Bounds on the magnetization of the t–J model on a chain with triangles and three sites per cell at n = 8/9

Spin-½ electrons move on an infinite one-dimensional lattice with sites A, B and C in each cell, and the operators c are projected so that no site is doubly occupied. Each cell's bonds, with the far end's cell offset in brackets, are of four types:
  α: A–B, A–C
  β: B–C
  γ: B–B(1), C–C(1)
  δ: B–C(1)
Coordination numbers are 2 for A, and 5 for B and C.

  H = Σ_bonds [−t T_ij + J(S_i·S_j − (1/4) n_i n_j)],

with T_ij = Σ_σ (c†_iσ c_jσ + h.c.), n_i = n_i↑ + n_i↓ and S_i the spin at i. Here t = −1 and J = 1. There are n = 8/9 electrons per site, or 8/3 per cell. Let m be twice the total Sᶻ per site, and e(m) the lowest energy per site at that m. How large can m be in a ground state, with and without a field term −b m?

Bounds are rounded outwards (lower ones down, upper ones up), the lines' intercepts down and trial values Φ up; a tiny safety margin can shift even round values. Percentages come from the printed numbers, and the percentage of saturation is rounded up.

Lower bounds come from Anderson's argument. In a symmetry-averaged state equivalent terms have equal means, so one cell of H − μ Σ n_i − 2bSᶻ has the same mean as any cluster operator h with the same total coefficient for each type of term. That mean is at least the lowest level of h over all particle numbers. The equivalent sites are B ~ C. The coefficients are optimized on the sites B0 A1 B1 C1 C2, and then on B0 C0 A1 B1 C1 A2 B2 C2 C3, in 6 s a point. Sites are named by position, so B1 is site B of cell 1. Upper bounds are from matrix-product states of bond dimension up to 56. The gap between the two is given relative to the energy 0.691 that the lowest trial state gains over uncorrelated sites, filled at random. These have energy −0.395.

At m = 2/9, with sites numbered from 1 as listed, the coefficients on five sites, at μ = 0.53 and b = 0.48, round to
  h = 2(T_23 + T_24)/2 + T_34 + 2(T_13 + T_45)/2 + (T_14 + T_35)/2 + 2(S_2·S_3 + S_2·S_4)/2 + S_3·S_4 + 2(S_1·S_3 + S_4·S_5)/2 + (S_1·S_4 + S_3·S_5)/2 − 0.5(n_2 n_3 + n_2 n_4)/2 − 0.25 n_3 n_4 − 0.5(n_1 n_3 + n_4 n_5)/2 − 0.25(n_1 n_4 + n_3 n_5)/2 − 0.53 n_2 + 0.36(n_1 + n_5)/2 − 1.42(n_3 + n_4)/2 − 0.96 Sᶻ_2 − 0.64(Sᶻ_1 + Sᶻ_5)/2 − 1.28(Sᶻ_3 + Sᶻ_4)/2.
With 0, 1, 2, … electrons the lowest levels are about 0.00, −2.40, −4.54, −5.22, −5.315, −5.312. The proved minimum gives e ≥ [−5.3147 + 0.53 × 8/3 + 0.48 × 2/3]/3 ≥ −1.194. A separate certificate, not shown, has less rounded coefficients, and its own minimum over all particle numbers gives −1.193.

At m = 7/9, the coefficients on five sites, at μ = 2.59 and b = 1.86, round to
  h = 2(T_23 + T_24)/2 + T_34 + 2(T_13 + T_45)/2 + (T_14 + T_35)/2 + 2(S_2·S_3 + S_2·S_4)/2 + S_3·S_4 + 2(S_1·S_3 + S_4·S_5)/2 + (S_1·S_4 + S_3·S_5)/2 − 0.5(n_2 n_3 + n_2 n_4)/2 − 0.25 n_3 n_4 − 0.5(n_1 n_3 + n_4 n_5)/2 − 0.25(n_1 n_4 + n_3 n_5)/2 − 2.59 n_2 − 1.64(n_1 + n_5)/2 − 3.54(n_3 + n_4)/2 − 3.72 Sᶻ_2 − 2.73(Sᶻ_1 + Sᶻ_5)/2 − 4.71(Sᶻ_3 + Sᶻ_4)/2.
The levels are about 0.00, −5.20, −9.25, −11.95, −13.350, −13.350. The proved minimum gives e ≥ [−13.3501 + 2.59 × 8/3 + 1.86 × 7/3]/3 ≥ −0.702. A separate certificate with less rounded coefficients gives −0.701.

The table's other lower bounds, including all those on 9 sites, come from separate certificates that are not shown. Unless stated otherwise, what follows uses the better lower bound in each row. Full polarization is m = 8/9. Each certificate holds at every m, as a line of slope b below e(m).
m | lower bound, 5 sites | lower bound, 9 sites | upper bound | gap | the better bound's line
0 | −1.238 | −1.122 | −1.086 | 5.2% | −1.122
2/9 | −1.193 | −1.091 | −1.043 | 6.9% | −1.167 + 0.34m
4/9 | −1.069 | −0.979 | −0.928 | 7.4% | −1.285 + 0.688m
5/9 | −0.970 | −0.884 | −0.838 | 6.7% | −1.444 + 1.007m
2/3 | −0.853 | −0.765 | −0.728 | 5.4% | −1.527 + 1.142m
7/9 | −0.701 | −0.628 | −0.600 | 4.1% | −1.629 + 1.286m
8/9 | −0.495 | −0.480 | −0.450 | 4.3% | –
At full polarization any large enough b will do, so no line is listed.

Without a field, no line may lie above a trial energy at the ground state's m. Here the state with m = 0 reaches −1.086, so m ≤ (−1.086 + 1.167)/0.34 ≤ 0.24. That is 27% of saturation at most. By convexity and spin reversal e(0) is the minimum, so full polarization costs at least −0.480 + 1.086 = 0.606 and at most −0.450 + 1.122 = 0.672 per site. To beat the state with m = 2/3, saturation needs b ≥ (−0.480 + 0.728)/(2/9) ≥ 1.116.

In a field, m minimizes e − bm. A line a + sm and a trial value Φ of e − bm then require a + (s − b)m ≤ Φ.
  At b = 0.3 the state with m = 2/9 reaches −1.109, so m ≤ (−1.109 + 1.285)/(0.688 − 0.3) ≤ 0.46.
  At b = 0.5 the state with m = 2/9 reaches −1.154, so m ≥ (−1.154 + 1.122)/(0 − 0.5) ≥ 0.06 and m ≤ (−1.154 + 1.444)/(1.007 − 0.5) ≤ 0.58.
  At b = 0.8 the state with m = 4/9 reaches −1.283, so m ≥ (−1.283 + 1.167)/(0.34 − 0.8) ≥ 0.25 and m ≤ (−1.283 + 1.629)/(1.286 − 0.8) ≤ 0.72.
  At b = 1 the state with m = 2/3 reaches −1.394, so m ≥ (−1.394 + 1.285)/(0.688 − 1) ≥ 0.34 and m ≤ (−1.394 + 1.629)/(1.286 − 1) ≤ 0.83.

Convexity also brackets the field that holds a given m between chords (lower limits under 0.01 are left out):
  m = 2/9: b ≤ (−0.928 + 1.091)/(2/9) ≤ 0.74
  m = 4/9: b ≥ (−0.979 + 1.043)/(2/9) ≥ 0.28 and b ≤ (−0.728 + 0.979)/(2/9) ≤ 1.13
  m = 5/9: b ≥ (−0.884 + 1.043)/(1/3) ≥ 0.47 and b ≤ (−0.600 + 0.884)/(2/9) ≤ 1.28
  m = 2/3: b ≥ (−0.765 + 0.928)/(2/9) ≥ 0.73 and b ≤ (−0.450 + 0.765)/(2/9) ≤ 1.42
  m = 7/9: b ≥ (−0.628 + 0.838)/(2/9) ≥ 0.94 and b ≤ (−0.450 + 0.628)/(1/9) ≤ 1.61